Ground-space overlaps and the gap of a 4-state chain with a matrix-product ground state

On an infinite chain with the states |0⟩, |1⟩, |2⟩, |3⟩, Ω has amplitudes ⋯A(s₁)A(s₂)⋯, where
A(0) = [[1,1], [1,0]]
A(1) = [[1,−2], [1,−1]]
A(2) = [[1,0], [0,1]]
A(3) = [[1,0], [−1,1]]
In H = Σhᵢ, each h projects 2 adjacent sites on the kernel of their density matrix in Ω. Bound the bulk gap Δ.

All bounds are rounded outwards (lower ones down, upper ones up). Percentages come from the printed bounds.

The entries of A(s₁)A(s₂) give the 2-site states that occur in Ω:
(1,1): 2|00⟩ + 2|01⟩ + |02⟩ − |10⟩ − |11⟩ + |12⟩ + 3|13⟩ + |20⟩ + |21⟩ + |22⟩ + |23⟩ + |30⟩ + |31⟩ + |32⟩ + |33⟩
(1,2): |00⟩ − 3|01⟩ + |02⟩ + |03⟩ + |10⟩ − 2|12⟩ − 2|13⟩ + |20⟩ − 2|21⟩ + |30⟩ − 2|31⟩
(2,1): |00⟩ + |01⟩ + |02⟩ + |03⟩ + |12⟩ + 2|13⟩ + |20⟩ + |21⟩ − |23⟩ − |32⟩ − 2|33⟩
(2,2): |00⟩ − 2|01⟩ + |10⟩ − |11⟩ − |12⟩ − |13⟩ − |21⟩ + |22⟩ + |23⟩ − |30⟩ + |31⟩ + |32⟩ + |33⟩
They span 4 of 16 dimensions. Products of length 1 span all 2×2 matrices and 2 sites have exactly 4 zero-energy states. So on any longer stretch those differ only by their end indices, and Ω is the infinite chain's only one.

Lower bounds. Let εₘ be the least nonzero level of m consecutive terms with open ends. Terms more than 1 apart commute, so their products are ≥ 0, and ‖h‖ ≤ 1. Squaring the block and adding its translates, as Knabe did, then gives Δ ≥ (mεₘ − 1)/(m − 1). Gosset and Mozgunov's weights j(m + 1 − j) on the terms give (25/21)(ε₄ − 1/5) at m = 4. A semidefinite program also finds a γ for which H² − γH splits into positive m-term pieces and positive distant products, so Δ ≥ γ.
m | largest matrix | εₘ ≥ | Knabe | Gosset–Mozgunov | unknowns in the program | γ | seconds
2 | 64 | 0.4335 | none | none | 78 | 0.214 | 0.04
3 | 256 | 0.4002 | 0.1003 | 0.139 | 1830 | 0.3428 | 3
4 | 1024 | 0.3917 | 0.188 | 0.228 | – | not run | 0.9

The transfer map E(X) = ΣA(s)XA(s)ᵀ is [[4,−1,−1,5], [1,1,−1,2], [1,−1,1,2], [3,−2,−2,3]] on X₁₁,X₁₂,X₂₁,X₂₂. From (x − 2)(x − 6)(x² − x + 1) = 0 its top eigenvalue is λ = 6, with left eigenvector L = [[2,−1], [−1,2]] and right R = [[26,9], [9,14]]. The next in modulus is 2, so the correlation length is 0.910.

Inner products of n-site ground states are entries of Eⁿ:
E²: [[29,−14,−14,31], [10,−3,−7,11], [10,−7,−3,11], [17,−9,−9,16]]
E³: [[181,−91,−91,182], [63,−28,−36,63], [63,−36,−28,63], [98,−49,−49,97]]
E⁴: [[1088,−545,−545,1087], [377,−181,−197,376], [377,−197,−181,376], [585,−292,−292,585]]
E⁵: [[6523,−3262,−3262,6521], [2258,−1113,−1145,2257], [2258,−1145,−1113,2257], [3511,−1755,−1755,3512]]
They fix δ = ‖G_XY G_YZ − G_XYZ‖, where G projects on the zero-energy states of adjacent stretches X, Y, Z. Following Fannes, Nachtergaele and Werner, cover the chain by blocks XY of m terms, s = |X| = |Z| sites apart. Each is at least εₘ(1 − G), and those projectors add up to an operator with gap at least 1 − 2δ. Averaging over the s placements gives Δ ≥ (s/m)εₘ(1 − 2δ):
2+1+2 sites: δ ≤ 0.464, Δ ≥ (2/2)·0.4335·0.072 ≥ 0.0312
2+2+2 sites: δ ≤ 0.118, Δ ≥ (2/3)·0.4002·0.764 ≥ 0.203
3+2+3 sites: δ ≤ 0.118, Δ ≥ (3/4)·0.3917·0.764 ≥ 0.224
Nachtergaele's martingale method instead sorts an excitation by the leftmost site Z at which it leaves the ground space. If YZ has n sites and m terms, X is infinite and δ√n < 1, then Δ ≥ εₘ(1 − δ√n)²/m:
∞+2+1 sites: δ ≤ 0.122, δ√3 ≤ 0.212, Δ ≥ 0.4335·0.788²/2 ≥ 0.134
∞+3+1 sites: δ ≤ 0.0386, δ√4 ≤ 0.078, Δ ≥ 0.4002·0.922²/3 ≥ 0.113
∞+4+1 sites: δ ≤ 0.013, δ√5 ≤ 0.03, Δ ≥ 0.3917·0.97²/4 ≥ 0.0921

One site has density matrix [[98,−8,39,22], [−8,82,8,−18], [39,8,62,70], [22,−18,70,130]]/372. A single mode Σₓe^(ikx)(Oₓ − ⟨O⟩)Ω is orthogonal to Ω, so Δ is at most its energy f/S, where f and S are the Fourier sums over all x of ⟨O₀†HOₓ⟩ and of the connected Cₓ = ⟨O₀†Oₓ⟩. Cₓ and S come from unrounded values. The 9 best distinct bounds from the |s⟩⟨t|, with k the best multiple of π/2 or π/3 for each O:
O | ⟨O⟩ | C₀, C₁, C₂ | f | k | S | Δ ≤
|0⟩⟨0| | 49/186 | 0.194, 322/8649, 0.00736 | 0.263 + 0.0237 cos k | 0 | 0.283 | 1.02
|0⟩⟨1| | −2/93 | 0.220, −0.0385, 0.00536 | 0.279 − 0.0987 cos k | 0 | 0.159 | 1.14
|0⟩⟨2| | 13/124 | 0.156, 0.0329, 0.00827 | 0.1978 + 0.02909 cos k | 0 | 0.2384 | 0.952
|1⟩⟨2| | 2/93 | 0.166, 0.0363, 0.0113 | 0.220 + 0.0291 cos k | 0 | 0.272 | 0.916
|1⟩⟨3| | −3/62 | 0.347, 0.0416, 0.0162 | 0.504 + 0.0192 cos k | 0 | 0.477 | 1.10
|2⟩⟨1| | 2/93 | 0.220, 0.0363, 0.0113 | 0.345 + 0.0317 cos k | 0 | 0.326 | 1.16
|3⟩⟨1| | −3/62 | 0.218, 0.0416, 0.0162 | 0.2902 + 0.02065 cos k | 0 | 0.3476 | 0.895
|3⟩⟨2| | 35/186 | 0.131, 0.0228, 0.00469 | 0.182 + 0.0131 cos k | 0 | 0.190 | 1.03
|3⟩⟨3| | 65/186 | 0.227, 38/2883, −0.0107 | 0.277 − 0.0186 cos k | π/3 | 0.256 | 1.05
Optimizing a plane wave of one tensor that replaces the A's on 1, 2, 3, 4 sites (12, 48, 192, 768 parameters, 3 s) gives Δ ≤ 0.364, 0.3486, 0.3481, 0.3481 at k = 0.

So 0.3428 ≤ Δ ≤ 0.3481, a width of 1.5% of the upper bound. Overlapping blocks reach 64% of the upper bound, and the martingale method 38%.